The saturation field of the spin-(2, 3/2) Heisenberg bond-alternating chain with biquadratic and bicubic exchange

Each cell n ∈ ℤ has spins aₙ and bₙ of lengths 2 and 3/2 (ħ = 1), and

H = H₀ − h Sᶻ_total, with H₀ = Σₙ [aₙ·bₙ + 1.5 bₙ·aₙ₊₁ − 0.1 (aₙ·bₙ)² − 0.15 (bₙ·aₙ₊₁)² + 0.02 (aₙ·bₙ)³].

Bracket h_sat, the least h at which the polarized state is a ground state.

Bounds and percentage ranges are rounded outwards (lower ends down, upper ends up). Excesses come from the printed numbers.

The polarized state has ⟨H₀⟩ = 3 + 1.5 × 3 − 0.1 × 9 − 0.15 × 9 + 0.02 × 27 = 5.79 per cell. A magnon (one spin lowered by a step) of momentum k costs an eigenvalue of h + T, where the Hermitian matrix T has

T_aa = −3.045, T_bb = −4.06, T_ab = √3 (0.905 + 1.125 e^(−ik)).

With u = cos k, det(h + T) = h² − 7.105h − (4887/800)u + 4887/800. This is h(h − 7.105) at k = 0 and h² − 7.105h + 12.2175 at k = π. Over all k, the largest root in h occurs at k = 0. Below it a magnon lowers the energy, so h_sat ≥ h₁ = 7.105.

N magnons that change H₀ by E prove h_sat ≥ −E/N. A site named twice is lowered twice. On Bloch sums of the magnon pairs a₁a₁, a₁b₁, b₁b₁ and b₁a₂ with momentum 0, H₀ changes by [[−6.87, 1.6875√2, −0.78√2, 2.1375√2], [1.6875√2, −6.86, 2.47, 0], [−0.78√2, 2.47, −9.68, 3.15], [2.1375√2, 0, 3.15, −6.88]], with lowest level at most −14.0181, so h_sat ≥ 7.0090, not yet above h₁. Each row below limits the span from the first magnon to the last, in sites ordered a₁, b₁, a₂, …, which cramps the larger N.

N | greatest span | states | momentum | mean span | h_sat ≥ | above h₁?
2 | 48 | 98 | 0 | 1.0 | 7.4668 | yes
3 | 24 | 650 | 0 | 1.8 | 7.5927 | yes
4 | 12 | 909 | 0 | 4.3 | 7.5580 | yes
5 | 8 | 972 | 0 | 4.8 | 7.5560 | yes
6 | 6 | 841 | 0 | 4.5 | 7.4287 | yes

The three magnons favour b₁b₁b₁ (17%), a₁b₁b₁ (9.0%) and b₁b₁a₂ (8.3%), with the rest spread over other configurations. A matrix-product state of bond dimension 16 has ⟨H₀⟩ ≤ −3.24430 and ⟨Sᶻ⟩ ≥ 2.31835 per cell, which gives h_sat ≥ (5.79 + 3.24430)/(3.5 − 2.31835) ≥ 7.6454.

From above, H is the sum of the translates of

K = a₂·b₂ + (3/2) b₁·a₂ − (1/10) (a₂·b₂)² − (3/20) (b₁·a₂)² + (1/50) (a₂·b₂)³ − h[aᶻ₂ + (1/2) (bᶻ₁ + bᶻ₂)],

whose polarized state lies below all its states with 1, 2, 3 and 4 magnons beyond h ≈ 7.212, 8.011, 8.044 and 7.527 respectively (no larger number needs more than the highest of these), so h_sat ≤ 8.044. Longer runs of sites, and added terms that cancel between translates, give these upper bounds:

best cluster tried of each length | equal shares | best terms added | excess over 7.6454 | time
b₁a₂b₂ | 8.044 | 7.895 | 3.3% | 0.1 s
b₁…a₃ | 10.415 | 7.824 | 2.3% | 0.4 s
b₁…b₃ | 9.943 | 7.743 | 1.3% | 7 s

So 7.6454 ≤ h_sat ≤ 7.743, which exceeds h₁ by 7.6 to 9.0%. The lower bound comes from the matrix-product state, and the upper from the row b₁…b₃, by separate certificates that are not printed.

With coupling g on (aₙ·bₙ)³, and 2, 3 and 4 magnons kept within spans of only 32, 16 and 10 sites, which can understate or hide their binding:

g | h₁ | reached at | from 2 to 4 magnons | best upper bound on b₁…b₃
0.01 | 6.83375 | k = 0 | 7.2896 (N = 3) | 7.4344
0.03 | 7.37625 | k = 0 | 7.9015 (N = 3) | 8.0531
0.04 | 7.6475 | k = 0 | 8.2163 (N = 3) | 8.3676
0.06 | 8.19 | k = 0 | 8.8630 (N = 3) | 9.0078
0.08 | 8.7325 | k = 0 | 9.5315 (N = 3) | 9.6637